Closed-walk bounds for the Γ-matrix Kitaev model on the line graph of the Cairo pentagonal lattice, K = (1, 1, 1, 1)

Spins 3/2, each with five anticommuting Hermitian matrices Γ that square to 1, sit on the infinite line graph of the Cairo pentagonal lattice (a site on each of its bonds, with two sites joined if those bonds meet). Its 2D cell has ten sites (A1 to A8, B1, B2), and B2(−1,0) is B2 shifted by (−1,0) cells. Each cell's 24 bonds form four symmetry classes:
class 1, K₁ = 1: A1–A5, A1–A8, A2–A3, A2–A6, A3–A4, A4–A6, A5–A7, A7–A8 (making squares)
class 2, K₂ = 1: A1–A7, A2–A4, A3–A6, A5–A8 (making dimers)
class 3, K₃ = 1: A1–B1, A2–B1, A3–B2(−1,0), A4–B1(0,−1), A5–B2, A6–B2, A7–B1(1,0), A8–B2(0,1) (making four-arm stars)
class 4, K₄ = 1: A1–A2, A3–A5(−1,0), A4–A7(−1,−1), A6–A8(0,−1) (making dimers)
A site uses a different Γ for each of its bonds in H = Σ K ΓᵢΓⱼ. Bound the ground-state energy per site, e, without assuming a flux sector.

Bounds are rounded outwards (lower ones down, upper ones up), and any percentage after “over” down. Gaps come from the printed bounds.

Kitaev's mapping turns H into free Majorana fermions with conserved bond signs uᵢⱼ = −uⱼᵢ = ±1. For the best signs, e = −⟨|ε|⟩/2, averaged over the eigenvalues ε of Mᵢⱼ = iKuᵢⱼ. Row sums show |ε| ≤ 5. The moments μₙ = ⟨εⁿ⟩ count closed walks, and odd loops cancel against their reverses. Let w₁, w₂, w₃, w₄, w₅, w₆ be the mean product of iu around these loops, from −1 (π flux) to 1:
w₁: A1–A5–A8–A7, four squares a cell
w₂: A1–A5–A7–A8, two squares a cell
w₃: A1–A2–A6–A8(0,−1)–B2–A5, eight hexagons a cell
w₄: A1–A2–A4–A6–B2–A5, eight hexagons a cell
w₅: A1–A2–A3–A6–B2–A5, eight hexagons a cell
w₆: A1–A5–B2–A6–A2–B1, four hexagons a cell
With ΣK² = 5 at A1 and 4 at B1,
  μ₂ = 24/5
  μ₄ = 208/5 + (16/5)w₁ + (8/5)w₂
  μ₆ = 2124/5 + (336/5)w₁ + (168/5)w₂ + (48/5)w₃ + (48/5)w₄ + (48/5)w₅ + (24/5)w₆
  μ₈ = 23464/5 + (5472/5)w₁ + (2736/5)w₂ + (1408/5)w₃ + (1408/5)w₄ + (1408/5)w₅ + (672/5)w₆ + 304v
where −1 ≤ v ≤ 1 averages the 190 further loops a cell that 8 steps can trace.

Cauchy–Schwarz gives e ≥ −√μ₂/2 ≥ −1.0955. An even polynomial that touches t = |ε| from above at 3/2 and 7/2 uses more:
  53361 + 36892t² − 2192t⁴ + 64t⁶ − 84000t = (2t − 3)²(2t − 7)²(121 + 40t + 4t²) ≥ 0.
Averaging gives 84000⟨|ε|⟩ ≤ 832213/5 − (13568/5)w₁ − (6784/5)w₂ + (3072/5)w₃ + (3072/5)w₄ + (3072/5)w₅ + (1536/5)w₆, which is at most 863317/5, at w₁ = −1, w₂ = −1, w₃ = 1, w₄ = 1, w₅ = 1 and w₆ = 1. So e ≥ −123331/120000 > −1.0278.

For a trial sector, take u = 1 along each bond as listed, but −1 on A5–A7, A7–A8, A3–A6, A1–A2, A4–A7(−1,−1), A2(0,1)–A4(0,1), A5(0,1)–A8(0,1), A7(0,1)–B1(1,1) and A1(0,1)–A2(0,1), repeated by (1,0) and (0,2). Then w₁ = −1, w₂ = −1, w₃ = 1, w₄ = 0, w₅ = 0 and w₆ = 1, and this sector has μ₄ = 184/5 and μ₆ = 1692/5. Hölder's inequality gives e ≤ −√(μ₂³/μ₄)/2 ≤ −0.8667, and polynomials under |ε| of degree 8 and 60 give −0.9579 and −0.9979. An uncertified band sum is −0.9981.

Any even polynomial above |ε| on [0, 5] bounds e from below once every loop is given its worst flux. A linear program picks one of each degree, and Sturm's theorem checks it. The last two columns describe the uncertified optimum, and like the gap they use the loop relations.
degree | loop types | e ≥ | with loop relations | relative gap to −0.9979 | touches at t | w₁, w₂, w₃, w₄
2 | 0 | −1.0955 | −1.0955 | 9.8% | 2.2 | –
4 | 2 | −1.0632 | −1.0632 | 6.5% | 2.0, 5.0 | −1, −1
6 | 6 | −1.0262 | −1.0165 | 1.9% | 1.4, 3.1 | −1, −1, 1, 1
8 | 32 | −1.0262 | −1.0135 | 1.6% | 1.4, 3.1, 5.0 | −1, −1, 1, 0
10 | 158 | −1.0262 | −1.0041 | 0.62% | 1.1, 2.3, 3.3 | −0.99, −1, 1, 0.01
Loops of types 1 and 4 merge into one of type 5, whose sign is their product. That relation requires −w₁ + w₄ + w₅ ≤ 1. Without the relations, the optimum at degree 6 has w₁ = −1, w₄ = 1 and w₅ = 1, which makes the left side 3.

The best lower bound is the table's entry for degree 10 with loop relations, from a separate polynomial that isn't printed. So −1.0041 ≤ e ≤ −0.9979. At degree 10 with the loop relations, w₁ ≥ −0.17 would force e ≥ −0.9978, so over 58% of those squares have π flux; and w₂ ≥ −0.42 would force e ≥ −0.9978, so over 71% of those squares have π flux; and w₃ ≤ −0.12 would force e ≥ −0.9978, so over 44% of those hexagons have zero flux. The 0.0062 between the bounds is too wide for this energy argument to fix the sign of w₃. Only w₁, w₂ and w₃ were tested in this way.